Free energy of the spin-½ Heisenberg ferromagnet on the Lieb lattice with two types of bond at T = 4

The infinite Lieb lattice has sites A, B and C in each cell (x,y). With a bare letter meaning cell 0, the bonds of type 1 are the translates of A–B and A–C; those of type 2 are the translates of A–B(−1,0) and A–C(0,−1). Each site has Pauli matrices σ = (X, Y, Z), and H is the sum of −σᵢ·σⱼ over bonds of type 1 and −(1/2) σᵢ·σⱼ over bonds of type 2. Bound f = −T ln tr e^(−H/T) per site.

Bounds are rounded outwards (lower ones down, upper ones up). Gaps and their scale Δ come from the printed numbers, and Δ is rounded up.

Cover the lattice with copies of a tile of N sites. The product of their Gibbs states gives Nf ≤ −T ln tr e^(−H_tile/T) + ⟨cut bonds⟩ (Gibbs–Bogoliubov). For a lower bound, put bonds related by H's symmetries in one class, and divide each coupling in the tile by the share of its class that the tiles keep. H is then the mean of that tiling's symmetric images, and as f is concave in H, Nf is at least the scaled tile's free energy.

The tile 1 = A, 2 = B, 3 = C has these levels.
total spin 1/2: 0, 4
total spin 3/2: −2
The trace is 4e^(1/2) + 2 + 2e^(−1) ≈ 9.331, and the cut bonds average zero, so f ≤ −2.9777. It lacks a class of bond, and so gives no lower bound.

The tile 1 = A(0,−1), 2 = B(0,−1), 3 = C(0,−1), 4 = A, 5 = B, 6 = C, repeated by (1,0) and (0,2), has these levels.
total spin 0: the characteristic polynomial has the factor 8E³ − 68E² − 58E + 821, and the levels are −3.276, (5 − 2√7)/2, 4.060, (5 + 2√7)/2, 7.716
total spin 1: −3.609, −1.977, −1.603, 0.354, 1.726, 2.356, 3.749, 4.269, 8.235
total spin 2: the characteristic polynomial has the factor 8E³ + 28E² − 58E − 163, and the levels are −4.048, −5/2, −1.987, 3/2, 2.534
total spin 3: −9/2
With them unrounded, the trace is 7e^(9/8) + 5e^(1.01) + 3e^(0.90) + e^(0.82) + 5e^(5/8) + … ≈ 88.79, so f ≤ −2.9908. Scaling 3–4 by 4 makes the trace 7e^(3/2) + 5e^(1.30) + 3e^(1.07) + 5e^(1) + 3e^(0.67) + … ≈ 110.64, so f ≥ −3.1376.

These are the bounds from the tiles found to keep the most squared coupling, with times that leave out that search.
N | bonds kept | f ≥ | f ≤ | time
3 | 2 of 4 | – | −2.9777 | 0.01 s
6 | 5 of 8 | −3.1376 | −2.9908 | 0.02 s
9 | 8 of 12 | −3.1092 | −2.9952 | 0.07 s
12 | 12 of 16 | −3.0733 | −3.0039 | 3 s

Now order the sites by y, then x, then letter. Give each a shield, a few earlier sites, and let h be its bonds to earlier sites. By strong subadditivity, f is at least the mean over sites of ⟨h⟩ − T[S(site and shield) − S(shield)]. Each term alone is at least −T ln λmax(R), where R is e^(−h/T) traced over the site.
A has the earlier neighbours B(−1,0), C(0,−1), and R has eigenvalues 2.000, 2.116 (×3). Its shield then grows by C(1,−1), C(−1,0), C(2,−1), C(−2,0).
B has the earlier neighbour A, and R = 2.162. Its shield then grows by C(1,−1), C(2,−1), C(3,−1), C(−1,0), C(4,−1).
C has the earlier neighbour A, and R = 2.162. Its shield then grows by C(−1,0), C(−2,0), B, C(1,−1), C(2,−1).
So −(4/3) ln(2.116 × 2.162 × 2.162) gives f ≥ −3.06. The Markov entropy decomposition instead minimizes that mean over density matrices that agree wherever their images under H's symmetries overlap, with shields grown to k sites. Its gap to the best tiling's f ≤ −3.0039 is given relative to Δ = 0.263, the most that the best lower bound lets f lie below −T ln 2.
k | unknown averages | f ≥ | gap/Δ | time
1 | 3 | −3.0561 | 20% | 0.1 s
2 | 6 | −3.0382 | 13% | 0.1 s
3 | 22 | −3.0376 | 13% | 0.1 s
4 | 77 | −3.0347 | 12% | 0.3 s
5 | 280 | −3.0347 | 12% | 1 s
6 | 1018 | −3.0347 | 12% | 10 s

These are some uncertified averages in the density matrices that attain those bounds, with a dash where none of them holds the sites.
average | k = 1 | k = 2 | k = 6
⟨XX⟩ on A, B | 0.188 | 0.188 | 0.183
⟨XX⟩ on A, B(−1,0) | 0.142 | 0.111 | 0.108
⟨ZZ⟩ on B(−1,0), C(0,−1) | 0.333 | 0.036 | 0.014
⟨ZZ⟩ on A, C(1,−1) | – | 0.096 | 0.003
⟨ZZ⟩ on C, C(−1,0) | – | 0 | 0.002
⟨ZZ⟩ on A, C(−1,0) | – | 0 | 0.005

For comparison, the high-temperature series −T ln 2 − (5/4)T⁻¹ + (3/4)T⁻² + (33/32)T⁻³ is no bound. It is set beside the bounds on f here.
T | k = 4 ≥ | tiles ≤ | series
16 | −11.166 | −11.157 | −11.165
8 | −5.690 | −5.673 | −5.688
4 | −3.035 | −3.003 | −3.022
2 | −1.820 | −1.759 | −1.695
1 | −1.313 | −1.210 | −0.162